The second electron miniband of a nonpolar GaN/AlGaN superlattice with seven layers in 12.7 nm

At zero in-plane momentum, an electron's envelope u(z) has H = −(d/dz) p (d/dz) + V, with p = (38.1/m) meV nm² for a relative mass m. These model layers repeat without end:

layer | material | d (nm) | V (meV) | m
1 | Al0.25Ga0.75N | 1 | 400 | 0.23
2 | GaN | 3.5 | 0 | 0.2
3 | Al0.25Ga0.75N | 1.2 | 400 | 0.23
4 | GaN | 3 | 0 | 0.2
5 | Al0.25Ga0.75N | 0.5 | 400 | 0.23
6 | GaN | 2 | 0 | 0.2
7 | Al0.1Ga0.9N | 1.5 | 160 | 0.21

Enclose miniband 2 for all Bloch vectors, in meV.

All bounds are rounded outwards (lower ones down, upper ones up). Widths, gaps and percentages come from the printed bounds.

A free (Neumann) cut lets u jump, so it can only lower the levels. A hard (Dirichlet) one forces u = 0, and can only raise them. Neither leaves any dependence on the Bloch vector. Cutting all seven interfaces leaves boxes with levels V + p(jπ/d)², from j = 0 if free and j = 1 if hard. Here p ≈ 165.652, 190.50, 165.652, 190.50, 165.652, 190.50, 181.4286 and pπ²/d² ≈ 1634.9, 153.48, 1135.4, 208.91, 6539.7, 470.04, 795.83. Rounded outwards, the free levels start 0, 0, 0 and the hard ones 154, 209, 471.

Cutting through the middles of layers 1, 3 and 5 leaves three wells.

between layers | lowest free levels ≥ | lowest hard levels ≤
1 and 3 | 58.8, 234.7 | 92.0, 367.9
3 and 5 | 58.5, 271.4 | 129.2, 516.9
5 and 1 | 82.4 | 157.2

Sorted, these put miniband 2 in [58.8, 129.2] and miniband 3 above 82.4, which doesn't separate them.

Each level is certified by a count. A layer's solution with end values u and w gives ⟨H − E⟩ = a(u² + w²) − 2buw, where q = √(|E − V|/p), a = pq cot qd and b = pq/sin qd (hyperbolic if E < V). Adding these forms gives an exact Schur complement, a cyclic matrix in which neighbouring interfaces couple by −b (the last by +b if u is antiperiodic). So the levels below E number Σ ⌊qd/π⌋, over layers with E > V, plus that matrix's negative pivots (Wittrick–Williams).

By Floquet theory the bottom of miniband 2 is the second antiperiodic level. At E = 75.9, with p and q unrounded in the later columns:

layer | E − V | q | qd | a | b
1 | −324.1 | 1.3988 | 1.399 | 261.791 | 121.847
2 | 75.9 | 0.6312 | 2.209 | −89.236 | 149.740
3 | −324.1 | 1.3988 | 1.679 | 248.434 | 89.620
4 | 75.9 | 0.6312 | 1.894 | −40.226 | 126.796
5 | −324.1 | 1.3988 | 0.699 | 383.638 | 305.762
6 | 75.9 | 0.6312 | 1.262 | 38.303 | 126.199
7 | −84.1 | 0.6808 | 1.021 | 160.342 | 102.232

From the interface before layer 1, the diagonal is 422.133, 172.555, 159.198, 208.208, 343.412, 421.941, 198.645 and the corner entry 102.232. These rounded entries have pivots 422, 137, −4.0, 2212, 336, 144, 0.46, of the same signs as the exact ones, so the count is 0 + 1 = 1 and the bottom is above 75.9.

The top of miniband 2 is the second periodic level. At E = 81.3:

layer | E − V | q | qd | a | b
1 | −318.7 | 1.3871 | 1.387 | 260.35 | 122.44
2 | 81.3 | 0.6533 | 2.286 | −108.20 | 164.91
3 | −318.7 | 1.3871 | 1.664 | 246.85 | 90.22
4 | 81.3 | 0.6533 | 1.960 | −51.02 | 134.50
5 | −318.7 | 1.3871 | 0.694 | 382.79 | 306.16
6 | 81.3 | 0.6533 | 1.307 | 33.67 | 128.92
7 | −78.7 | 0.6586 | 0.988 | 157.96 | 103.31

From the interface before layer 1, the diagonal is 418.31, 152.15, 138.65, 195.83, 331.77, 416.46, 191.63 and the corner entry −103.31. These rounded entries have pivots 418, 116, −95.2, 281, 267, 66.0, −2.1, of the same signs as the exact ones, so the count is 0 + 2 = 2 and the top is below 81.3.

Bisecting on the same count gives the levels for each choice of cut:

cut at | bottom ≥ | top ≤ | excess over the last row's width | time
every interface | 0 | 209 | 3821% | –
every barrier | 58.8 | 129.2 | 1221% | 0.3 s
middle of layer 1 only | 74.3 | 86.0 | 120% | 0.1 s on average
middle of layer 2 only | 72.7 | 132.9 | 1029% | –
middle of layer 3 only | 68.4 | 82.0 | 155% | –
middle of layer 4 only | 68.9 | 109.9 | 669% | –
middle of layer 5 only | 75.8 | 116.4 | 662% | –
middle of layer 6 only | 75.5 | 92.7 | 223% | –
middle of layer 7 only | 74.36 | 82.33 | 50% | –
no cut | 75.92 | 81.25 | – | 0.1 s

The free cut in layer 3 loses about 7.5 at the bottom. Adding γu² just after it and subtracting γu² just before it changes nothing in the uncut crystal, but makes the bound 75.54 at γ = −570, 75.92 at γ = −1100 and 75.80 at γ = −2300 meV nm. These γ are chosen from the uncut crystal's edge state, as about half, once and twice its p(du/dz)/u ≈ −1139 there.

With no cut, the bottom is also at most 75.93 and the top at least 81.24, so the width lies in [5.31, 5.33]. Miniband 1 ends in [68.44, 68.45], so the gap below lies in [7.47, 7.49]. Miniband 3 starts in [132.92, 132.93], so the gap above lies in [51.67, 51.69].